A three-state model of the N2–N4 spin correlation in 1,2,4-oxadiazole, bounded by hand

1,2,4-Oxadiazole, C₂H₂N₂O, is the planar ring O–N–CH–N–CH, numbered 1 to 5 in that order. The ring atoms lie on a circle in the yz plane, with z pointing from its centre to O1 and numbers increasing from +z towards +y, and outside bonds are radial. It has O1–N2 = 1.37, N2–C3 = 1.31, C3–N4 = 1.37, N4–C5 = 1.29, C5–O1 = 1.34 and C–H = 1.09 Å. Take the Coulomb Hamiltonian Ĥ of 6 π electrons (30 more are frozen) in 5 orbitals: π₁² π₂² π₃² of Hartree–Fock (RHF) in cc-pVDZ, and the 2 virtual π combinations closest to the STO-3G space. A is the N2–N4 spin correlation, the scalar product of the π spins on the two atoms. Atomic orbitals are the valence STO-3G functions, projected on the active orbitals and Löwdin-orthogonalized.

Keep only the RHF determinant Φ and the normalized parts π₃² → π₄² of ĤΦ and π₂ π₃ → π₄ π₅ of AΦ. In that order, rounding defines a finite model. With rows separated by semicolons, the energy above Φ's, in 0.01 Eh, is
H = [0, 9, −10; 9, 66, 8; −10, 8, 89],
and A = −0.00753 + 0.001B, with
B = [0, −46, 97; −46, 2, −69; 97, −69, −121].
Enclose ⟨B⟩ in the lowest eigenvector ψ of H, whose eigenvalue is E₀. Bounds are rounded outwards.

The bounds on s² and 2sΔ, and the second proof's energy U, are rounded up before they are used. Widths and the percentage come from the printed numbers.

Without its first row and column, H has Gershgorin discs that start at 66 − 8 = 58 and 89 − 8 = 81. By interlacing, its second eigenvalue is at least β = 58. The discs of B give −287 ≤ B ≤ 143. A trial vector with mean energy U and variance σ² is within an angle of ψ whose sine s obeys s² ≤ σ²/(σ² + (β − U)²). If B has mean b and variance Δ² in it, splitting ψ along and across it gives b − 2sΔ − s²(b + 287) ≤ ⟨B⟩ ≤ b + 2sΔ + s²(143 − b).

Φ itself has U = b = 0, σ² = 9² + 10² = 181 and Δ² = 46² + 97² = 11525. So s² ≤ 181/(181 + 58²) ≈ 0.0511, 2sΔ ≤ 48.6, and ⟨B⟩ lies in [−64, 56].

First-order perturbation theory gives (1, −9/66, 10/89), and 20 times that rounds to v = (20, −3, 2). Then v·v = 413, Hv = (−47, −2, −46) and Bv = (332, −1064, 1905), so U = −1026/413 ≈ −2.48426, σ² = 4329/413 − U² ≈ 4.3103, b = 13642/413 ≈ 33.031 and Δ² = 4871345/413 − b² ≈ 10700. So s² ≤ 4.3103/(4.3103 + 60.484²) ≈ 0.00118, 2sΔ ≤ 7.11, and ⟨B⟩ lies in [25, 41].

Correcting each entry but the first by its residual over H_ii − U gives (20, −3 + 9.5/68.5, 2 + 41/91.5), and 5 times that rounds to v = (100, −14, 12). Then v·v = 10340, Hv = (−246, 72, −44) and Bv = (1808, −5456, 9214), so U = −26136/10340 ≈ −2.527660, σ² = 67636/10340 − U² ≈ 0.15214, b = 367752/10340 ≈ 35.566 and Δ² = 117934596/10340 − b² ≈ 10140. So s² ≤ 0.15214/(0.15214 + 60.528²) ≈ 4.16×10⁻⁵, 2sΔ ≤ 1.30, and ⟨B⟩ lies in [34.2, 36.9].

Correcting each entry but the first by its residual over H_ii − U gives (100, −14 − 36.6/68.5, 12 + 13.7/91.5), and 5 times that rounds to v = (500, −73, 61). Then v·v = 259050, Hv = (−1267, 170, −155) and Bv = (9275, −27355, 46156), so U = −655365/259050 ≈ −2.529878402, σ² = 1658214/259050 − U² ≈ 0.00085019, b = 9449931/259050 ≈ 36.479 and Δ² = 2964697986/259050 − b² ≈ 10110. So s² ≤ 0.00085019/(0.00085019 + 60.53²) ≈ 2.33×10⁻⁷, 2sΔ ≤ 0.0971, and ⟨B⟩ lies in [36.38, 36.58].

A second proof needs no gap. If H + λB − L is positive, its mean in ψ gives λ⟨B⟩ ≥ L − E₀ ≥ L − U, with U = −2.52987 from the last v. Each L is just under the lowest eigenvalue of H + λB, found numerically, at the best of 12 round λ of each sign. For λ = 0.001 and L = −2.49359 that matrix is [2.49359, 8.954, −9.903; 8.954, 68.49559, 7.931; −9.903, 7.931, 91.37259]. Eliminating from the last row up, exactly but shown rounded, leaves [1.420299, 9.813565; 9.813565, 67.807191], and finally 1.420299 − 9.813565²/67.807191 ≈ 6×10⁻⁶. All pivots are positive, so ⟨B⟩ ≥ (−2.49359 + 2.52987)/0.001 = 36.28.

For λ = −0.001 and L = −2.56646 that matrix is [2.56646, 9.046, −10.097; 9.046, 68.56446, 8.069; −10.097, 8.069, 91.68746]. Eliminating from the last row up, exactly but shown rounded, leaves [1.454537, 9.934591; 9.934591, 67.854344], and finally 1.454537 − 9.934591²/67.854344 ≈ 8×10⁻⁶. All pivots are positive, so ⟨B⟩ ≤ (−2.56646 + 2.52987)/(−0.001) = 36.59.

The first proof's best interval is 1.5 times narrower than the second's. Together they put ⟨B⟩ in [36.38, 36.58], and this model's ⟨A⟩ in [0.02885, 0.02905]. Diagonalization (uncertified) gives E₀ = −2.52989, a second eigenvalue of 65.5 against β = 58, and ⟨B⟩ = 36.434, of whose size the width is 0.55%. With all ¹A′ states of these orbitals, ⟨A⟩ would be 0.0259; the bounds cover neither the truncation nor the rounding.